A spin glass with unequal bonds on the square lattice, repeating every 30 sites

The infinite square lattice consists of the integer points (x, y), with metric R² = x² + y². Spins σ = ±1 have H = −Σ J σσ′, with bonds on the pairs at R² = 1. The couplings have periods (6,0) and (0,5). Counting x from 0 along each row, the rows y = 0 to 4 of a cell are abcdef, ghijkl, mnopqr, stuvwx, yzABCD. Two letters name a bond, which may cross into the next cell. Unless listed, J = 1.

Sample 1: J = −1 on ab, hi, kq, ms, st, AB, CD; J = −2 on op, wC; J = 2 on de, fl, fD, gh, jk, kl, mn, tu, xD, yz; J = −3 on io, rx; J = 3 on ay, bc, bh, cA, dB, ij, nt, pq, sx.
Sample 2: J = −1 on ay, de, gl, CD; J = −2 on ab, tu; J = 2 on af, bc, bh, dj, ou, qw, tz, vB, wx; J = −3 on st, wC; J = 3 on kq, mr, ms, qr, sx, AB, BC.
Sample 3: J = −1 on ag, gl, op, AB; J = −2 on uv; J = 2 on bh, bz, cd, dB, ef, eC, hi, ij, io, kl, tu; J = −3 on ek, mr, tz; J = 3 on fl, gm, hn, mn, ms, sy, xD, yD, zA.
Sample 4: J = −1 on bh, cd, ek, kl, op, pq, pv, qw, st, uA; J = −2 on gh; J = 2 on ab, ag, ci, fl, gl, hn, ij, mn, ms, tu, tz, wx, wC, yz; J = −3 on fD, BC; J = 3 on ay, bc, de, ef, jp, kq, no, rx, sx, sy, uv, zA.

Bound each sample's ground-state energy per cell, E₀, over all configurations of the infinite lattice.

Per cell, E = −S + 2W, where S is the sum of the strengths |J|, and W is that sum over the broken (positive) terms. A loop with a negative product of J is frustrated: it must break a bond. If such loops are weighted so that those through each term add to at most its strength, their total weight is at most W. Those tried here repeat no letter, and loops must close in the infinite lattice.

Sample 1 has S = 94. Its shortest candidates have 4 terms (abhg, abzy, bcih, cdBA, efDC, jkqp, klrq, opvu, qrxw, stzy, uvBA, vwCB), and the best weights give W ≥ 9. Breaking ab, cd, ci, ef, kq, qw, st, uv, vw in every cell would pay for these, but gives eklfDC no break. Allowing up to 6, 8 terms (44, 152 candidates) gives 19/2, 10.
The certificate puts weight 1 on abhg, bcih, cdBA, efDC, jkqp, opvu, qrxw, vwCB, stuAzy, mntzyDxr. So E₀ ≥ −94 + 2·10 = −74.
Setting σ = −1 only on a, b, c, g, h, m, n, o, t, u, x, B, C, D, and reversing all spins with each step of (6,0) or (0,5), breaks ab, cd, ci, kq, tz, uv, uA, vB, wx, CD, so W = 10 and E₀ = −74. The shortest loops proved 90% of W.

Sample 2 has S = 89. Its shortest candidates have 4 terms (abhg, afDy, aflg, deCB, dekj, efDC, glrm, mnts, nout, stzy, tuAz, vwCB), and the best weights give W ≥ 8. Breaking ag, de, fD, gm, nt, sy, uA, vw in every cell would pay for these, but gives ghnmrl no break. Allowing up to 6, 8 terms (38, 134 candidates) gives 9, 10.
The certificate puts weight 1 on abhg, afDy, deCB, nout, stzy, tuAz, vwCB, glkqrm, pqwCBv, abhnmrlf. So E₀ ≥ −89 + 2·10 = −69.
Setting σ = +1 only on t, z, A, B, C, and reversing all spins with each step of (0,5), breaks ab, de, fD, gl, nt, uA, vB, yz, so W = 10 and E₀ = −69. The shortest loops proved 80% of W.

Sample 3 has S = 96. Its shortest candidates have 4 terms (abhg, cdBA, dekj, eflk, ijpo, mrxs, stzy, tuAz), and the best weights give W ≥ 9. Breaking ab, cA, de, ef, jp, rx, st, uA in every cell would pay for these, but gives aghbzy no break. Allowing up to 6 terms (36 candidates) gives 10.
The certificate puts weight 2 on eflk; 1 on abhg, cdBA, dekj, ijpo, stzy, tuAz, mrxDys, mrqwxs. So E₀ ≥ −96 + 2·10 = −76.
Setting σ = −1 only on a, k, p, q, v, w, x, z, A, B, C, D, and reversing all spins with each step of (6,0) or (0,5), breaks ab, jk, jp, kl, qr, rx, uA, yz, AB, so W = 10 and E₀ = −76. The shortest loops proved 90% of W.

Sample 4 has S = 103. Its shortest candidates have 4 terms (afDy, bcih, cdBA, cdji, deCB, dekj, efDC, ghnm, ijpo, jkqp, klrq, mnts, pqwv, qrxw, stzy, tuAz, uvBA, vwCB), and the best weights give W ≥ 11. Breaking af, bh, cd, eC, gm, io, jk, qr, st, uA, vw in every cell would pay for these, but gives aglfDy no break. Allowing up to 6 terms (46 candidates) gives 13.
The certificate puts weight 1 on bcih, cdji, deCB, ghnm, ijpo, jkqp, qrxw, stzy, tuAz, vwCB, aglfDy, afDxsy, ghnmrl. So E₀ ≥ −103 + 2·13 = −77.
Setting σ = +1 only on h, k, m, n, o, q, s, t, u, v, y, z, A, B, and reversing all spins with each step of (6,0) or (0,5), breaks af, cd, eC, gl, gm, hi, io, jk, qr, st, uA, vw, so W = 13 and E₀ = −77. The shortest loops proved 85% of W.

All this took 0.4 s, with the cell's loops already listed.